Bazley against Temple for masses 3/2, 1 and 200 and charges −3/4, −1 and 10

In the 3D continuum (ħ = 1), three particles with masses 3/2, 1 and 200 and charges −3/4, −1 and 10 have
H = p₁²/3 + p₂²/2 + p₃²/400 + 3/(4r₁₂) − 15/(2r₁₃) − 10/r₂₃.
E is the bottom of the spectrum at zero total momentum.

Final and intermediate bounds are rounded outwards (lower ones down, upper ones up), with the masses around a fixed centre rounded up. Gaps come from the printed bounds.

1. Bazley's projection. Since p₃² = (p₁ + p₂)² = p₁²/10 − p₂²/9 + (10/9)(0.9p₁ + p₂)², the kinetic energy is at least that of masses 1.50 and 1.01 around a fixed centre. Without 3/(4r₁₂) the ground state is exp(−45r₁₃/4 − 10.1r₂₃), at −675/16 − 101/2 = −1483/16, and the next level is 2025/64 higher. That alone gives E ≥ −92.688. The bare ground state has ⟨r₁₂⟩ = 3/(45/2) + 3/20.2 − (3·(45/4)² + 7·(45/4)·10.1 + 3·10.1²)/(2·21.35³) ≤ 0.2058, so by Cauchy–Schwarz 3/(4r₁₂) is at least (3/4)/0.2058 times its projector. That lifts this one state and leaves the next level where it is.
E ≥ −1483/16 + min((3/4)/0.2058, 2025/64) ≥ −89.044. It also shows that H's second level is at least −61.047.

2. Unscreened exponents. For ψ = exp(−11.2r₁₃ − 9.95r₂₃),
Hψ/ψ = −44100331/480000 + 17/(750r₁₃) − 0.00025/r₂₃ + 3/(4r₁₂) − 0.5572·cos θ, with θ the angle at 3.
1/r₁₃ has mean and standard deviation 11.2, and 1/r₂₃ has 9.95; cos θ has mean 0 and variance 1/3. These are independent. Particle 2's cloud has the potential 1/r − (9.95 + 1/r)e^(−19.9r), and ⟨1/r₁₂²⟩ = ∫k dk/((1 + k²/501.76)(1 + k²/396.01))².
⟨1/r₁₂⟩ = 11.2·9.95·(11.2² + 3·11.2·9.95 + 9.95²)/21.15³ ≈ 6.58169
⟨1/r₁₂²⟩ = 2·111.44²·224.4425/26.4375² − 8·111.44⁴·ln(11.2/9.95)/26.4375³ ≈ 73.9821, so Var(1/r₁₂) ≈ 30.663
⟨1/(r₁₂r₁₃)⟩ = 11.2²·9.95·31.1/21.15² ≈ 86.7758, so their covariance is about 13.061
⟨1/(r₁₂r₂₃)⟩ = 9.95²·11.2·32.35/21.15² ≈ 80.1895, so their covariance is about 14.702
⟨cos θ/r₁₂⟩ = 111.44²/21.15³ ≈ 1.3127
H's mean is −44100331/480000 + (17/750)·11.2 − 0.00025·9.95 + (3/4)·6.58169, between −86.689 and −86.688, so E ≤ −86.688. Its variance, about ((17/750)·11.2)² + (0.00025·9.95)² + 0.5572²/3 + (9/16)·30.663 + 0.034·13.061 − 0.000375·14.702 − 0.8358·1.3127, is at most 16.76.
Temple's inequality, mean − variance/(second level − mean), gives E ≥ −86.689 − 16.76/(86.688 − 61.047) ≥ −87.343.

3. Screened exponents. For ψ = exp(−10.9r₁₃ − 9.7r₂₃),
Hψ/ψ = −1046167/12000 − 1073/(6000r₁₃) − 0.2515/r₂₃ + 3/(4r₁₂) − 0.52865·cos θ.
1/r₁₃ has mean and standard deviation 10.9, and 1/r₂₃ has 9.7.
⟨1/r₁₂⟩ = 10.9·9.7·(10.9² + 3·10.9·9.7 + 9.7²)/20.6³ ≈ 6.41130
⟨1/r₁₂²⟩ = 2·105.73²·212.9/24.72² − 8·105.73⁴·ln(10.9/9.7)/24.72³ ≈ 70.1998, so Var(1/r₁₂) ≈ 29.095
⟨1/(r₁₂r₁₃)⟩ = 10.9²·9.7·30.3/20.6² ≈ 82.2873, so their covariance is about 12.404
⟨1/(r₁₂r₂₃)⟩ = 9.7²·10.9·31.5/20.6² ≈ 76.1283, so their covariance is about 13.939
⟨cos θ/r₁₂⟩ = 105.73²/20.6³ ≈ 1.2788
H's mean is −1046167/12000 − (1073/6000)·10.9 − 0.2515·9.7 + (3/4)·6.41130, between −86.761 and −86.760, so E ≤ −86.760. Its variance, about ((1073/6000)·10.9)² + (0.2515·9.7)² + 0.52865²/3 + (9/16)·29.095 − 0.26825·12.404 − 0.37725·13.939 − 0.792975·1.2788, is at most 16.62.
Temple's inequality gives E ≥ −86.761 − 16.62/(86.760 − 61.047) ≥ −87.408.

4. Retuned exponents, aimed at Temple's bound. For ψ = exp(−11.1r₁₃ − 9.9r₂₃),
Hψ/ψ = −90.62805 − 0.0445/r₁₃ − 0.0505/r₂₃ + 3/(4r₁₂) − 0.54945·cos θ.
1/r₁₃ has mean and standard deviation 11.1, and 1/r₂₃ has 9.9.
⟨1/r₁₂⟩ = 11.1·9.9·(11.1² + 3·11.1·9.9 + 9.9²)/21³ ≈ 6.53680
⟨1/r₁₂²⟩ = 2·109.89²·221.22/25.2² − 8·109.89⁴·ln(11.1/9.9)/25.2³ ≈ 72.9731, so Var(1/r₁₂) ≈ 30.243
⟨1/(r₁₂r₁₃)⟩ = 11.1²·9.9·30.9/21² ≈ 85.4675, so their covariance is about 12.909
⟨1/(r₁₂r₂₃)⟩ = 9.9²·11.1·32.1/21² ≈ 79.1881, so their covariance is about 14.474
⟨cos θ/r₁₂⟩ = 109.89²/21³ ≈ 1.3039
H's mean is −90.62805 − 0.0445·11.1 − 0.0505·9.9 + (3/4)·6.53680, between −86.720 and −86.719, so E ≤ −86.719. Its variance, about (0.0445·11.1)² + (0.0505·9.9)² + 0.54945²/3 + (9/16)·30.243 − 0.06675·12.909 − 0.07575·14.474 − 0.824175·1.3039, is at most 14.58.
Temple's inequality gives E ≥ −86.720 − 14.58/(86.719 − 61.047) ≥ −87.288.

Result: −87.288 ≤ E ≤ −86.760. Relative to the trial state's total binding, 86.760, the gaps are 6.8% (no repulsion), 2.6% (Bazley), 0.67% (Temple, unscreened exponents), 0.75% (Temple, screened exponents) and 0.61% (Temple, retuned exponents). A large basis gives −86.796 (uncertified), 0.492 above the lower bound and 0.036 below the upper. By Eckart's inequality, the ground state's weight in exp(−10.9r₁₃ − 9.7r₂₃) is at least (86.760 − 61.047)/(87.288 − 61.047) ≥ 0.979.

Second case. Three particles with masses 3/2, 1 and 200 and charges −3/2, −1 and 10 have
H = p₁²/3 + p₂²/2 + p₃²/400 + 3/(2r₁₂) − 15/r₁₃ − 10/r₂₃.

1. Bazley's projection. Since p₃² = (p₁ + p₂)² = p₁²/2 − p₂² + 2((1/2)p₁ + p₂)², the kinetic energy is at least that of masses 1.50 and 1.01 around a fixed centre. Without 3/(2r₁₂) the ground state is exp(−45r₁₃/2 − 10.1r₂₃), at −675/4 − 101/2 = −877/4, and the next level is 303/8 higher. That alone gives E ≥ −219.25. The bare ground state has ⟨r₁₂⟩ = 3/45 + 3/20.2 − (3·(45/2)² + 7·(45/2)·10.1 + 3·10.1²)/(2·32.6³) ≤ 0.1659, so by Cauchy–Schwarz 3/(2r₁₂) is at least (3/2)/0.1659 times its projector.
E ≥ −877/4 + min((3/2)/0.1659, 303/8) ≥ −210.21. It also shows that H's second level is at least −181.38.

2. Unscreened exponents. For ψ = exp(−22.3r₁₃ − 9.95r₂₃),
Hψ/ψ = −104042551/480000 − 131/(6000r₁₃) − 0.00025/r₂₃ + 3/(2r₁₂) − 1.109425·cos θ, with θ the angle at 3.
1/r₁₃ has mean and standard deviation 22.3, and 1/r₂₃ has 9.95; cos θ has mean 0 and variance 1/3. These are independent. Particle 2's cloud has the potential 1/r − (9.95 + 1/r)e^(−19.9r), and ⟨1/r₁₂²⟩ = ∫k dk/((1 + k²/1989.16)(1 + k²/396.01))².
⟨1/r₁₂⟩ = 22.3·9.95·(22.3² + 3·22.3·9.95 + 9.95²)/32.25³ ≈ 8.34795
⟨1/r₁₂²⟩ = 2·221.885²·596.2925/398.2875² − 8·221.885⁴·ln(22.3/9.95)/398.2875³ ≈ 122.447, so Var(1/r₁₂) ≈ 52.759
⟨1/(r₁₂r₁₃)⟩ = 22.3²·9.95·42.2/32.25² ≈ 200.764, so their covariance is about 14.605
⟨1/(r₁₂r₂₃)⟩ = 9.95²·22.3·54.55/32.25² ≈ 115.794, so their covariance is about 32.732
⟨cos θ/r₁₂⟩ = 221.885²/32.25³ ≈ 1.4678
H's mean is −104042551/480000 − (131/6000)·22.3 − 0.00025·9.95 + (3/2)·8.34795, between −204.73 and −204.72, so E ≤ −204.72. Its variance, about ((131/6000)·22.3)² + (0.00025·9.95)² + 1.109425²/3 + (9/4)·52.759 − 0.0655·14.605 − 0.00075·32.732 − 3.328275·1.4678, is at most 113.5.
Temple's inequality, mean − variance/(second level − mean), gives E ≥ −204.73 − 113.5/(204.72 − 181.38) ≥ −209.60.

3. Screened exponents. For ψ = exp(−22r₁₃ − 9r₂₃),
Hψ/ψ = −48779/240 − 67/(300r₁₃) − 0.955/r₂₃ + 3/(2r₁₂) − 0.99·cos θ.
1/r₁₃ has mean and standard deviation 22, and 1/r₂₃ has 9.
⟨1/r₁₂⟩ = 22·9·(22² + 3·22·9 + 9²)/31³ ≈ 7.70306
⟨1/r₁₂²⟩ = 2·198²·565/403² − 8·198⁴·ln(22/9)/403³ ≈ 104.858, so Var(1/r₁₂) ≈ 45.521
⟨1/(r₁₂r₁₃)⟩ = 22²·9·40/31² ≈ 181.311, so their covariance is about 11.844
⟨1/(r₁₂r₂₃)⟩ = 9²·22·53/31² ≈ 98.2789, so their covariance is about 28.951
⟨cos θ/r₁₂⟩ = 198²/31³ ≈ 1.3160
H's mean is −48779/240 − (67/300)·22 − 0.955·9 + (3/2)·7.70306, between −205.20 and −205.19, so E ≤ −205.19. Its variance, about ((67/300)·22)² + (0.955·9)² + 0.99²/3 + (9/4)·45.521 − 0.67·11.844 − 2.865·28.951 − 2.97·1.3160, is at most 106.0.
Temple's inequality gives E ≥ −205.20 − 106.0/(205.19 − 181.38) ≥ −209.66.

4. Retuned exponents, aimed at Temple's bound. For ψ = exp(−22.3r₁₃ − 9.4r₂₃),
Hψ/ψ = −5073779/24000 − 131/(6000r₁₃) − 0.553/r₂₃ + 3/(2r₁₂) − 1.0481·cos θ.
1/r₁₃ has mean and standard deviation 22.3, and 1/r₂₃ has 9.4.
⟨1/r₁₂⟩ = 22.3·9.4·(22.3² + 3·22.3·9.4 + 9.4²)/31.7³ ≈ 7.99201
⟨1/r₁₂²⟩ = 2·209.62²·585.65/408.93² − 8·209.62⁴·ln(22.3/9.4)/408.93³ ≈ 112.646, so Var(1/r₁₂) ≈ 48.774
⟨1/(r₁₂r₁₃)⟩ = 22.3²·9.4·41.1/31.7² ≈ 191.188, so their covariance is about 12.966
⟨1/(r₁₂r₂₃)⟩ = 9.4²·22.3·54/31.7² ≈ 105.885, so their covariance is about 30.760
⟨cos θ/r₁₂⟩ = 209.62²/31.7³ ≈ 1.3794
H's mean is −5073779/24000 − (131/6000)·22.3 − 0.553·9.4 + (3/2)·7.99201, between −205.11 and −205.10, so E ≤ −205.10. Its variance, about ((131/6000)·22.3)² + (0.553·9.4)² + 1.0481²/3 + (9/4)·48.774 − 0.0655·12.966 − 1.659·30.760 − 3.1443·1.3794, is at most 81.15.
Temple's inequality gives E ≥ −205.11 − 81.15/(205.10 − 181.38) ≥ −208.54.

Result: −208.54 ≤ E ≤ −205.19. Relative to the trial state's total binding, 205.19, the gaps are 6.9% (no repulsion), 2.4% (Bazley), 2.1% (Temple, unscreened exponents), 2.2% (Temple, screened exponents) and 1.6% (Temple, retuned exponents). A large basis gives −205.29 (uncertified). By Eckart's inequality, the ground state's weight in exp(−22r₁₃ − 9r₂₃) is at least (205.19 − 181.38)/(208.54 − 181.38) ≥ 0.87.